Temple's bound for an excited level of He₂H₇¹⁰⁺ as a piece of the square lattice

Nuclei 1–9, of charges 2, 1, 1, 2, 1, 1, 1, 1, 1, are fixed in the xy plane at (0,0), (0,1), (1,0), (1,1), (1,2), (1,3), (2,1), (2,2) and (3,1), in units of 1.5. An electron in ℝ³, at distances r₁, …, r₉ from them, has H = −½Δ − 2/r₁ − 1/r₂ − 1/r₃ − 2/r₄ − 1/r₅ − … − 1/r₉ in atomic units. We enclose the lowest level E that transforms like z under C₂v, about the centroid, from a trial function's mean ⟨H⟩ and variance σ².

Bounds are rounded outwards (lower ones down, upper ones up), and gaps come from the printed numbers. Each basis's ⟨H⟩ and Eckart's numerator are rounded up, and ρ and Eckart's denominator down.

The point group C₂v makes the sites within {2,3}, {5,7} and {6,9} equivalent. The distances, which the sums use unrounded, are
site | to 1 | to 2,3 | to 4 | to 5,7 | to 6,9 | to 8 | others' charge/distance, summed
1 | – | 1.5 (×2) | 2.12 | 3.35 (×2) | 4.74 (×2) | 4.24 | 3.53
2 | 1.5 | 2.12 | 1.5 | 2.12, 3 | 3.35, 4.5 | 3.35 | 4.76
4 | 2.12 | 1.5 (×2) | – | 1.5 (×2) | 3 (×2) | 2.12 | 4.75
5 | 3.35 | 2.12, 3 | 1.5 | 2.12 | 1.5, 3.35 | 1.5 | 4.84
6 | 4.74 | 3.35, 4.5 | 3 | 1.5, 3.35 | 4.24 | 2.12 | 3.28
8 | 4.24 | 3.35 (×2) | 2.12 | 1.5 (×2) | 2.12 (×2) | – | 4.29

All trial functions below have E's symmetry. If ρ is at most the next level of that symmetry, then ⟨(H−E)(H−ρ)⟩ ≥ 0, so E ≥ ⟨H⟩ − σ²/(ρ − ⟨H⟩) once ⟨H⟩ < ρ. Birman–Schwinger with N Sturmian shells on each of the 9 sites and a bounded tail certifies these floors under the first three such levels:
N | lowest | second | third | time
2 | −8.03 | −8.00 | −7.42 | 30 ms
4 | −4.77 | −4.32 | −3.92 | 30 ms
6 | −4.42 | −3.78 | −3.27 | 70 ms
8 | −4.38 | −3.69 | −3.14 | 0.2 s
12 | −4.366 | −3.668 | −3.101 | 3.3 s
So take ρ = −3.67.

Now give each site Gaussians with exponents 0.03×2.5ʲ, j = 0–16 for p, 0–7 for d and 2–5 for f, and keep their combinations of that symmetry; the interval integrals take 38 s. Temple uses the Ritz vector, and Lehmann's bound is Temple's maximized over the basis, which grows in j or in angular momentum, whichever gives the smaller σ². The split is the percentage of σ² within 0.06 of a site, from 0.06 to 0.6, and beyond 0.6 (uncertified).
basis | size | ⟨H⟩ | σ² ≤ | split | Temple | Lehmann | its gap/(−E)
p, j≤4 | 30 | −4.347 | 0.133 | 1/55/44 | −4.55 | −4.53 | 4.2%
p, j≤6 | 42 | −4.3518 | 0.0593 | 2/18/80 | −4.439 | −4.426 | 1.7%
pd, j≤6 | 105 | −4.3626 | 0.0190 | 5/40/55 | −4.391 | −4.388 | 0.58%
pdf, j≤6 | 165 | −4.3639 | 0.00934 | 11/82/7 | −4.378 | −4.377 | 0.30%
pdf, j≤8 | 186 | −4.36401 | 0.00108 | 39/24/37 | −4.3656 | −4.3655 | 0.034%
pdf, j≤11 | 204 | −4.364011 | 0.000458 | 4/11/85 | −4.36468 | −4.36454 | 0.012%
pdf, j≤16 | 234 | −4.364011 | 0.000452 | 2/11/87 | −4.36467 | −4.36452 | 0.012%
In the last row Temple's bound is 0.000452/0.694 ≈ 0.00065 under ⟨H⟩, and beats the Sturmian floor −4.366.

Raising the top exponent from 7.3 to 46 divides σ² by 8.6 and lifts Temple's bound by 0.012, while the unrounded ⟨H⟩ moves by 7×10⁻⁵.

Leaving out some of the 234 functions moves the two unrounded bounds as follows:
left out | ⟨H⟩ rises by | Lehmann falls by
j>8 | 7.5×10⁻⁷ | 0.00094
exponents up to 0.075 | 4.2×10⁻⁶ | 3.7×10⁻⁵
d | 0.0015 | 0.0086
f | 0.0013 | 0.011
those on {1} | 0.0011 | 0.00089
those on {2,3} | 0.0012 | 0.0036
those on {4} | 0.024 | 0.20
those on {5,7} | 0.0012 | 0.0043
those on {6,9} | 1.0×10⁻⁵ | 0.00017
those on {8} | 0.00015 | 0.00094

The second level's floor from N = 2, −8.00, is under E itself and can't serve as ρ. With ρ = −4.32 from N = 4, Temple's last gap would be 0.010 in place of 0.00065. Lehmann's method with two levels under ρ = −3.11 gives E ≥ −4.36431. Its floor for the second level of this symmetry, with the second Ritz value, puts that level in [−3.6676, −3.6655], which is [0.6964, 0.6989] above E. By Eckart's inequality, at most (⟨H⟩ − E)/(ρ − E) ≤ 0.00030/0.694 ≤ 0.00044 of the last Ritz vector's squared norm lies outside the true state. Altogether −4.36431 ≤ E ≤ −4.364011.